Stark shift of propargyl mercaptan at 60 kV/cm

Treat propargyl mercaptan (SMILES C#CCS), with the dihedral C–C–S–H near 60°, as a rigid rotor with principal axes a, b and c, ignoring nuclear spin and any torsion or inversion (whose tunnelling can average away a component of a real dipole). Its calculated dipole (B3LYP/def2-SVPD) is 0.8 D along the a axis, 0.54 D along the b axis and 0.64 D along the c axis. With no angular momentum about the field, a state is a function of the field's direction n = (x, y, z) in the frame (a, b, c). In GHz, with its rounded rotational constants, a coupling of 0.5034 per D·kV/cm and L = −i n×∇ on the unit sphere,

H = 22.6 L_x² + 2.96 L_y² + 2.7 L_z² − 24.2x − 16.3y − 19.3z.

Bound its lowest eigenvalue E, and how well 60 kV/cm orients the dipole. All claims are about this model, not about experiment.

Bounds, including derived ones and any figure marked "at least", are rounded outwards (lower ones down, upper ones up), and the field term's minimum is rounded down. Gaps and percentages come from the printed bounds.

The field term alone gives E ≥ −34.9832. To use the kinetic energy, take Barta's bound E ≥ min Hψ/ψ with ψ = exp(k·n). The linear part of this local energy is (5.66k_x − 24.2)x + (25.3k_y − 16.3)y + (25.56k_z − 19.3)z, and the rest is −22.6(n×k)_x² − 2.96(n×k)_y² − 2.7(n×k)_z². Cancelling the linear part, with k ≈ (4.28, 0.644, 0.755), proves E ≥ −74.0, worse than before. The better choice k = (1.3, 0.39, 0.46) has

Hψ/ψ ≈ −16.842x − 6.433y − 7.542z − 1.037x² + 2.738xy + 3.54xz − 9.345y² + 8.109yz − 8.44z².

Add 13.01(x² + y² + z² − 1), which is zero, and complete the squares:

11.97(x + 0.1143y + 0.1478z − 0.7033)² + 3.508(y + 1.098z − 0.6424)² + 0.07898(z − 0.6549)² − 20.414.

Done in exact fractions, this gives E ≥ −20.42.

From above, k = (1.74, 0.5, 0.57) has |⟨n⟩| = coth 2|k| − 1/(2|k|) = 0.737578, with |k| = 1.89803, and energy (0.737578/1.89803)(2.83·1.74² + 12.65·0.5² + 12.78·0.57² − 24.2·1.74 − 16.3·0.5 − 19.3·0.57). Hence E ≤ −17.63.

For a convergent ladder, keep the spherical harmonics up to J, and within the rest replace the field term by its minimum, about −34.9832. That lowers H and leaves only shell J + 1 coupled; higher shells lie above 2.7(J + 2)(J + 3) − 34.9832. At J = 0 the coupled levels solve E = −24.2²/[3(−29.32 − E)] − 16.3²/[3(−9.68 − E)] − 19.3²/[3(−9.42 − E)], and the bound is the least of all these.

J | lower | Ritz (upper) | gap/|E| | time
0 | −37 | 0 | 208% | 5 ms
1 | −27 | −14 | 73% | 7 ms
2 | −18.08 | −17.47 | 3.4% | 5 ms
3 | −17.760 | −17.742 | 0.10% | 6 ms
4 | −17.75382 | −17.75347 | 0.0020% | 8 ms
5 | −17.753721 | −17.753715 | 3.4×10⁻⁵% | 10 ms
6 | −17.753720 | −17.753719 | 5.6×10⁻⁶% | 10 ms

So the exponentials miss E by 15% from below and 0.70% from above, and the ladder passes them at J = 2 and J = 3. Second-order perturbation theory, −(24.2²/5.66 + 16.3²/25.3 + 19.3²/25.56)/3 = −42.8, is too low by at least 25. Harmonic libration about the field, with quanta 14.12 and 30.31, gives half their sum less 34.9832, or −12.77, too high by at least 4.9. Taken alone, the dipole along a gives [−13.966, −13.965], the dipole along b gives [−3.2684, −3.2683] and the dipole along c gives [−4.4300, −4.4299]; their sum is too low by at least 3.9.

E is concave in the field, and its slope against the relative field is −√(24.2² + 16.3² + 19.3²)⟨cos⟩, for the angle between dipole and field. At 59.4 and 60.6 kV/cm it is at least −17.51522 and −17.99274, against at most −17.75371 midway. So (−17.51522 + 17.75371)/0.01 ≤ √(24.2² + 16.3² + 19.3²)⟨cos⟩ ≤ (−17.75371 + 17.99274)/0.01, and for propargyl mercaptan ⟨cos⟩ lies in [0.6817, 0.6833]. The last Ritz state has ⟨n⟩ = (0.673, 0.195, 0.229), uncertified, for a dipole along (0.692, 0.466, 0.552). The next eigenvalue of this H, 5.66 above E without a field, lies in [−1.245245, −1.245242] by the last row's matrices, which is 16.5084 to 16.5085 above it.

Gaps and ratios use the printed bounds unless stated. Intermediate decimals and uncertified values are each rounded from full precision. The comparisons with E use the table's best bounds, which are tighter than the worked exponentials'.